Boundary terms in a cluster bound for the spinless t–V model on the NbO net at n = 1/2

Spinless fermions move on an infinite three-dimensional lattice with sites A, B and C in each cell. Each cell's bonds, with the far end's cell offset in brackets, are B–A(1,0,0), C–A(1,0,0), A–B(0,1,0), C–B(0,1,0), A–C(0,0,1), B–C(0,0,1). Each site has four bonds.

  H = Σ_bonds [−t T_ij + V q_i q_j],

with T_ij = c†_i c_j + h.c. and q_i = n_i − ½. Here t = 1 and V = 4. There are n = 1/2 fermions per site, or 3/2 per cell, and e is the ground-state energy per site.

Take the cluster A000 B000 C000 C001 B010 B011 C011 A100 A111, with sites numbered 1 to 9 in that order. Sites are named by position, so B100 is site B of cell (1,0,0). Which equalities between the means of equivalent operators raise its lower bound on e most, once the weights of H's own terms are optimized?

Bounds are rounded outwards (lower ones down, upper ones up), and a tiny safety margin can shift even round values. Gaps and percentages come from the printed numbers.

Averaging a ground state over the lattice's symmetries keeps its energy and gives equivalent terms equal means. All sites are equivalent. So if a cluster operator h has the same total coefficient, for each type of term, as one cell of H, then 3e = ⟨h⟩, which is at least the lowest level λ of h over all sectors of particle number. Particle–hole symmetry makes a chemical potential unnecessary. A cluster's means refer to the lowest state of h, or to a mixture if there are several. The cluster has the bonds 14 15 24 28 35 38 46 57 69 79. Equal weights give
  h = −0.6(T_14 + T_15 + T_24 + T_28 + T_35 + T_38 + T_46 + T_57 + T_69 + T_79) + 2.4(q_1 q_4 + q_1 q_5 + q_2 q_4 + q_2 q_8 + q_3 q_5 + q_3 q_8 + q_4 q_6 + q_5 q_7 + q_6 q_9 + q_7 q_9),
and e ≥ −2.3812. The largest sector has 126 states. Some of the means that should agree are (uncertified)
  T_14 0.339, T_24 0.308, T_28 0.436.
The optimized weights round to
  h = −2.01(T_14 + T_15)/2 − 3(T_24 + T_35 + T_46 + T_57)/4 − 0.99(T_28 + T_38 + T_69 + T_79)/4 + 10.55(q_1 q_4 + q_1 q_5)/2 + 13.75(q_2 q_4 + q_3 q_5 + q_4 q_6 + q_5 q_7)/4 − 0.3(q_2 q_8 + q_3 q_8 + q_6 q_9 + q_7 q_9)/4.
With 0, 1, 2, … fermions the lowest levels are about 6.00, −1.28, −6.948, −6.972, −6.972, −6.972, −6.972, −6.948, −1.28, 6.00. The proved minimum gives e ≥ −6.9724/3 ≥ −2.3242.

Upper bounds come from trial states. Uncorrelated sites, filled at random, have energy 0. A Hartree–Fock state in a doubled cell (densities that differ by up to 0.95 on equivalent sites) gives e ≤ −2.1616. Separate rods holding 13/18 of the bonds, in matrix-product states of bond dimension 50, give e ≤ −1.4747. A gap is the distance from a lower bound to −2.1616, relative to the energy 2.1616 gained over the uncorrelated sites.

If operators F and G are equivalent in the lattice, a multiple of F − G may be added to h, and the best one forces ⟨F⟩ = ⟨G⟩. Below, operators are averaged over the permutations generated by (2 3)(4 5)(6 7) and (2 6)(3 7)(8 9). For the five types of operator whose means disagree most, among simple ones on up to three orbitals, imposing just the most violated relation gives
  T_25 − T_18, with mean 0.021: e ≥ −2.3239;
  q_1 q_2 − q_4 q_5, with mean 0.021: e ≥ −2.2900;
  q_8 T_12 − q_2 T_45, with mean 0.007: e ≥ −2.3217;
  q_8 T_45 − q_1 T_23, with mean 0.006: e ≥ −2.3223;
  q_2 q_5 − q_1 q_8, with mean 0.006: e ≥ −2.3212.
Each step below makes such trials and keeps the best, reoptimizing all coefficients. An arrow is a translation, and ~ another symmetry.
step | F | G | their sites | ⟨F⟩, ⟨G⟩ before | both after | lower bound | its rise as a share of the starting gap
1 | q_1 q_2 | q_4 q_5 | A000 B000 ~ C001 B010 | 0.197, 0.176 | 0.190 | −2.2900 | 21%
2 | q_2 q_3 | q_4 q_8 | B000 C000 ~ C001 A100 | 0.198, 0.176 | 0.184 | −2.2816 | 5.2%
3 | q_1 T_45 | q_2 T_48 | A000 C001 B010 ~ B000 C001 A100 | −0.024, −0.043 | −0.026 | −2.2750 | 4.1%
4 | q_2 q_5 | q_1 q_8 | B000 B010 ~ A000 A100 | −0.186, −0.196 | −0.186 | −2.2733 | 1.0%
5 | q_1 q_2 | q_4 q_8 | A000 B000 ~ C001 A100 | 0.190, 0.185 | 0.191 | −2.2688 | 2.8%
6 | q_2 T_58 | q_8 T_12 | B000 B010 A100 ~ A100 A000 B000 | 0.015, 0.011 | 0.015 | −2.2687 | 0.1%
7 | q_1 T_45 | q_8 T_23 | A000 C001 B010 ~ A100 B000 C000 | −0.027, −0.033 | −0.028 | −2.2684 | 0.2%
8 | T_25 | T_18 | B000 B010 ~ A000 A100 | −0.040, −0.046 | −0.040 | −2.2684 | 0%
9 | q_4 T_58 | q_1 T_23 | C001 B010 A100 ~ A000 B000 C000 | −0.008, −0.011 | −0.009 | −2.2681 | 0.2%

At step 5 the largest mismatch, 0.044 between T_18 and T_25, would have gained 0.0004, against 0.0045 for the one kept.

Optimizing the weights of H's terms imposes 4 relations and gives −2.3242. Whole families add to that:
family | more relations | lower bound | share of that gap closed
+ q_i q_j | 4 | −2.2721 | 32%
+ q_k T_ij | 11 | −2.3150 | 5.7%
+ T_ij | 1 | −2.3239 | 0.2%
+ the families on up to two orbitals together | 5 | −2.2713 | 33%
+ the families on up to three orbitals together | 16 | −2.2673 | 35%
The single families' largest mismatches at the optimized weights are q_1 q_2 0.197 against q_4 q_5 0.176; q_8 T_12 0.026 against q_2 T_45 0.019; T_25 −0.034 against T_18 −0.055.
The last row took 0.3 s from a warm start, and the nine chosen relations reach 99% of its gain over their starting point.

The gap 0.1057 of the best bound splits among the terms of H by the difference of their uncertified means:
term | coefficient per site | mean in the bound | in the best trial state | part of the gap
T_ij | −2 | 0.2854 | 0.1579 | 0.255
q_i q_j | 8 | −0.2121 | −0.2307 | −0.149

Result: −2.2673 ≤ e ≤ −2.1616, a gap of 4.9%. The lower bound comes from adding the families on up to three orbitals together, by a separate certificate that is not shown.